A moment hierarchy for spins 1 on a gyroelongated triangular bicupola

All 18 sites have spin s = 1. H = Σ J Sᵢ·Sⱼ over 42 bonds:
J = 1 on the path 1–2–…–12, 1–6, 1–7, 1–8, 1–13, 2–8, 2–9, 2–13, 3–9, 3–10, 3–14, 4–10, 4–11, 4–14, 5–11, 5–12, 5–15, 6–12, 6–15, 7–12, 7–16, 8–16, 9–17, 10–17, 11–18, 12–18, 13–14, 13–15, 14–15, 16–17, 16–18, 17–18
It has 3.9×10⁸ states and 6 site symmetries. Enclose its ground-state energy E₀.

Bounds are rounded outwards (lower ones down, upper ones up). Gaps and percentages come from the printed bounds.

Luttinger–Tisza. As a matrix, J + diag(μ) ⪰ 0 for μ = 2.98 on {1,3,5,8,10,12}, 2.05 on {2,4,6,7,9,11} and 2.43 on {13…18}. Then H + ½Σ μSᵢ² is a sum of squares, and E₀ ≥ −½Σ μ s(s+1) = −½(6×2.98×2 + 6×2.05×2 + 6×2.43×2) ≥ −44.760. With s² instead, unentangled states have ⟨H⟩ ≥ −22.380.

Or split H into solvable pieces and their symmetry images, and add up the minima. S(A) sums the spins on the sites A:
  0.5 S₁·S(6,7,8) ≥ −0.5×1×(3 + 1) = −2 [6 images]
  0.5 S(1,2,13)² ≥ 0; likewise S(3,4,14)², S(5,6,15)², S(7,8,16)², S(9,10,17)² and S(11,12,18)²
  0.25 S(1,6,7)² ≥ 0; likewise S(2,3,9)², S(2,8,9)², S(4,5,11)², S(4,10,11)² and S(6,7,12)²
  0.5 S(13,14,15)² ≥ 0; likewise S(16,17,18)²
Pairs in several pieces get their full J: 2×0.5 = 1 on 1–6, 1–7, 1–8, 2–9 (and pairs equivalent by symmetry). Subtract the squares' s(s+1) terms, 16.5×2 = 33. So E₀ ≥ −6×2 − 33 = −45. Luttinger–Tisza's optimum would make 0.5 S₁·S(6,7,8) ≈ −2.28, below its minimum.

Singlets on 1–13, 2–8, 3–14, 4–10, 5–15, 6–12, 7–16, 9–17, 11–18 give E₀ ≤ −9×2 = −18.

Matrix-product states of spin 0 keeping 10, 30, 100 and 300 multiplets (19 s) certify E₀ ≤ −27.932, −29.173, −29.578 and −29.637. From below, minimize ⟨H⟩ over moments that obey ⟨O†O⟩ ≥ 0 for O in a growing span of operators, and two commutator conditions that any ground state meets. Quadratics are Sᵢ·Sⱼ, Sᵢ×Sⱼ and the symmetric traceless tensors SᵢᵃSⱼᵇ (also with i = j). Gaps are relative to the best trial energy, −29.637:
  the identity and the 18 spins, which is Luttinger–Tisza with the best μ (30 moments, <0.1 s): E₀ ≥ −44.646, gap 51%
  + quadratics on the 42 bonds (557 moments, 0.3 s): E₀ ≥ −31.849, gap 7.5%
  + quadratics on 108 pairs within distance 2 (1888 moments, 4 s): E₀ ≥ −31.278, gap 5.5%
  + quadratics on all 153 pairs (2052 moments, 10 s): E₀ ≥ −31.185, gap 5.2%
  + ⟨[H, Sᵢ·Sⱼ×Sₖ]⟩ = 0 (2052 moments, 11 s): E₀ ≥ −31.130, gap 5.0%
  + ⟨[O†, [H, O]]⟩ ≥ 0 (2052 moments, 27 s): E₀ ≥ −30.870, gap 4.2%
So −1.7150 ≤ E₀/18 ≤ −1.6465. Entanglement gains at least −22.38 + 29.637 = 7.257, and the enclosure's width, 1.233, is 17% of that.

The quadratics gain 13.461 in reaching −31.185. That bound falls to −32.457 (9% of the gain lost) without Sᵢ·Sⱼ, falls to −37.796 (49% of the gain lost) without Sᵢ×Sⱼ and falls to −31.214 (under 1% of the gain lost) without the tensors.

Uncertified mean ⟨Sᵢ·Sⱼ⟩ in the last relaxation (trial state in brackets), for 51 of the 153 pairs:
  distance 1: −0.055 (0.119) on 6 pairs like 1–2, −1.137 (−1.205) on 6 pairs like 1–6, −0.757 (−0.937) on 6 pairs like 1–7, −0.884 (−0.845) on 3 pairs like 1–8, −0.934 (−0.903) on 6 pairs like 1–13, −0.054 (0.390) on 3 pairs like 2–9, −1.068 (−1.117) on 6 pairs like 2–13
  distance 2: −0.262 (−0.332) on 6 pairs like 1–3
  distance 3: 0.336 (0.446) on 6 pairs like 1–4
  distance 4: 0.033 (−0.117) on 3 pairs like 13–18
The pieces' gap of 52% arises as the trial state's unrounded correlations give 0.5 S₁·S(6,7,8) ≈ −1.49 against −2, 0.5 S(1,2,13)² ≈ 1.1 against 0, 0.25 S(1,6,7)² ≈ 0.62 against 0 and 0.5 S(13,14,15)² ≈ 0.99 against 0.

With ⟨H⟩ at most the trial energy, quadratics and commutators certify that in any ground state ⟨Sᵢ·Sⱼ⟩, averaged over the 3 pairs like 2–9, is in [−1.249, 0.947], which leaves its sign open. Likewise S(S+1) ≤ 6.9, so the total spin is at most 2.